Is there a gap in a qutrit chain with the moves 02 ↔ 10 and 11 ↔ 12?

Each site of an infinite chain has the states |0⟩, |1⟩, |2⟩, and H = Σhᵢ, where hᵢ acts on 2 consecutive sites as P₁ + P₂, with orthogonal projectors on
P₁: 2|02⟩ − |10⟩
P₂: |11⟩ − 2|12⟩
Bound Δ, the infimum of the positive spectrum over all finite defects and domain walls between zero-energy states.

All bounds are rounded outwards (lower ones down, upper ones up). The percentage width comes from the printed bounds, as does the percentage after “at least”, which is rounded down.

The moves conserve the count N(1) + N(2). Up to period 3, the repeating patterns on which no term acts are 0 and 2.

Upper bounds. H maps a finite defect in such patterns only to other shapes and positions of it, and any positive level among these is at least Δ. A search of hundreds of defects for low levels gave these examples:
- …000 1 000… and …000 2 000… form a closed class, which stays in place. On it 5H = [[1,−2], [−2,4]]. Here there is 1 zero mode, and the next level is 1.
- …000 11 000…, …000 12 000…, …000 102 000… and …000 22 000… form a closed class, which stays in place. On it 5H = [[2,−2,−2,0], [−2,4,0,0], [−2,0,5,−2], [0,0,−2,4]]. Here there is 1 zero mode, and the next level is (5 − √5)/5 ≤ 0.5528.
- …000 11111 000… belongs to a closed class of 32 shapes, which stays in place. Here there is 1 zero mode, and the next level is at most 0.3145.
- …000 222… reaches more than 1000 shapes. Keeping 3, 10, 40, 200, 1000 of them, always adding the narrowest neighbour (widths up to 3, 5, 7, 9, 11), and minimizing ⟨H²⟩/⟨H⟩, which ignores zero modes, gives Δ ≤ 0.467, 0.344, 0.295, 0.271, 0.260.

On 3 sites, h₁+h₂ splits the strings on which it acts into connected classes:
002 010 (and 5 more with this spectrum): [[4,−2], [−2,1]]/5, eigenvalues 0, 1
022 102 110 120 (and 1 more with this spectrum): [[4,−2,0,0], [−2,5,−2,0], [0,−2,2,−2], [0,0,−2,4]]/5, characteristic polynomial x(x − 1)(5x² − 10x + 4), eigenvalues 0, (5 − √5)/5, 1, (5 + √5)/5

A short certificate, checked exactly, is M = {h₁,h₂} + ΣᵢΣ_P aᵢ(P) Pᵢ ≥ 0, where h = ΣP:
projector | a₁, a₂ | 1 − Σa
P₁ | 0.4, 0.5 | 0.1
P₂ | 0.45, 0.45 | 0.1
The anticommutators have total weight 1 at distance 1, as in H², and farther terms commute and have products ≥ 0. So the translates of M add up to at most H² − 0.1H, and Δ ≥ 0.1. On each class of connected states on which a term acts, M is
002 010 (and 1 more with this spectrum): [[4,−2], [−2,1]]/10, eigenvalues 0, 1/2
011 012 (and 1 more with this spectrum): [[9,−18], [−18,36]]/100, eigenvalues 0, 9/20
020 100 (and 1 more with this spectrum): [[8,−4], [−4,2]]/25, eigenvalues 0, 2/5
022 102 110 120: [[32,−48,16,0], [−48,80,−36,16], [16,−36,27,−26], [0,16,−26,36]]/100, characteristic polynomial x(2500x³ − 4375x² + 1450x − 4), eigenvalues 0, 0.00278, 0.440, 1.31
111 112 121 122: [[26,−34,−26,16], [−34,77,16,−50], [−26,16,36,0], [16,−50,0,36]]/100, characteristic polynomial x(20x − 9)(500x² − 650x + 1), eigenvalues 0, (65 − 29√5)/100, 9/20, (65 + 29√5)/100

Lower bounds. Let εₘ be the least nonzero level of m consecutive terms with open ends. Terms more than 1 apart commute, so their products are ≥ 0, and ‖h‖ ≤ 1. Squaring the block and adding its translates, as Knabe did, then gives Δ ≥ (mεₘ − 1)/(m − 1). Gosset and Mozgunov's weights j(m + 1 − j) on the terms give (75/77)(ε₈ − 1/15) at m = 8. More flexibly, a semidefinite program makes Σᵢⱼhᵢhⱼ/(m − |i − j|) − γΣhᵢ/m + Y⊗1 − 1⊗Y ≥ 0 on the block, where Y acts on the excited states of m − 1 terms, within each class of strings that they connect. Over all translates Y cancels and only distant products are missing, so H² ≥ γH and Δ ≥ γ.
m | largest matrix | εₘ ≥ | in the class of | Knabe | Gosset–Mozgunov | unknowns in Y | γ | seconds
2 | 4 | 0.5527 | 022 | 0.1054 | 0.1054 | 2 | 0.1055 | 0.02
3 | 8 | 0.4086 | 0222 | 0.1129 | 0.150 | 18 | 0.221 | 0.05
4 | 16 | 0.3472 | 02222 | 0.1296 | 0.175 | 116 | 0.232 | 0.2
5 | 32 | 0.3144 | 022222 | 0.143 | 0.187 | 660 | 0.235 | 0.6
6 | 64 | 0.2946 | 0222222 | 0.153 | 0.1944 | 3542 | 0.236 | 9
7 | 128 | 0.2817 | 02222222 | 0.161 | 0.198 | – | not run | 0.2
8 | 256 | 0.2727 | 022222222 | 0.1688 | 0.200 | – | not run | 0.8

What mattered at m = 5. Each version of that inequality is limited by a worst block state (uncertified), whose products at distance 0, 1, … add up to about the best γ, in units of its energy. With Y = 0 it has 9, 25, 32, 25, 9% of its energy on successive terms (averaged over degenerate states), whereas Y forces equal shares.
version | % of its energy in the leading parts of h | products by distance | γ
Y = 0 | P₂: 60, P₁: 40 | 1.000, −0.875, 0.026, 0.001, 0.0001 | 0.152
no products beyond distance 1 | P₂: 100 | 1.000, −0.831 | 0.168
full | P₂: 100 | 1.000, −0.792, 0.024, 0.003, 0.001 | 0.235

So 0.236 ≤ Δ ≤ 0.260, a width of 9.2% of the upper bound. The level ε₈ exceeds Δ by at least 4.8%.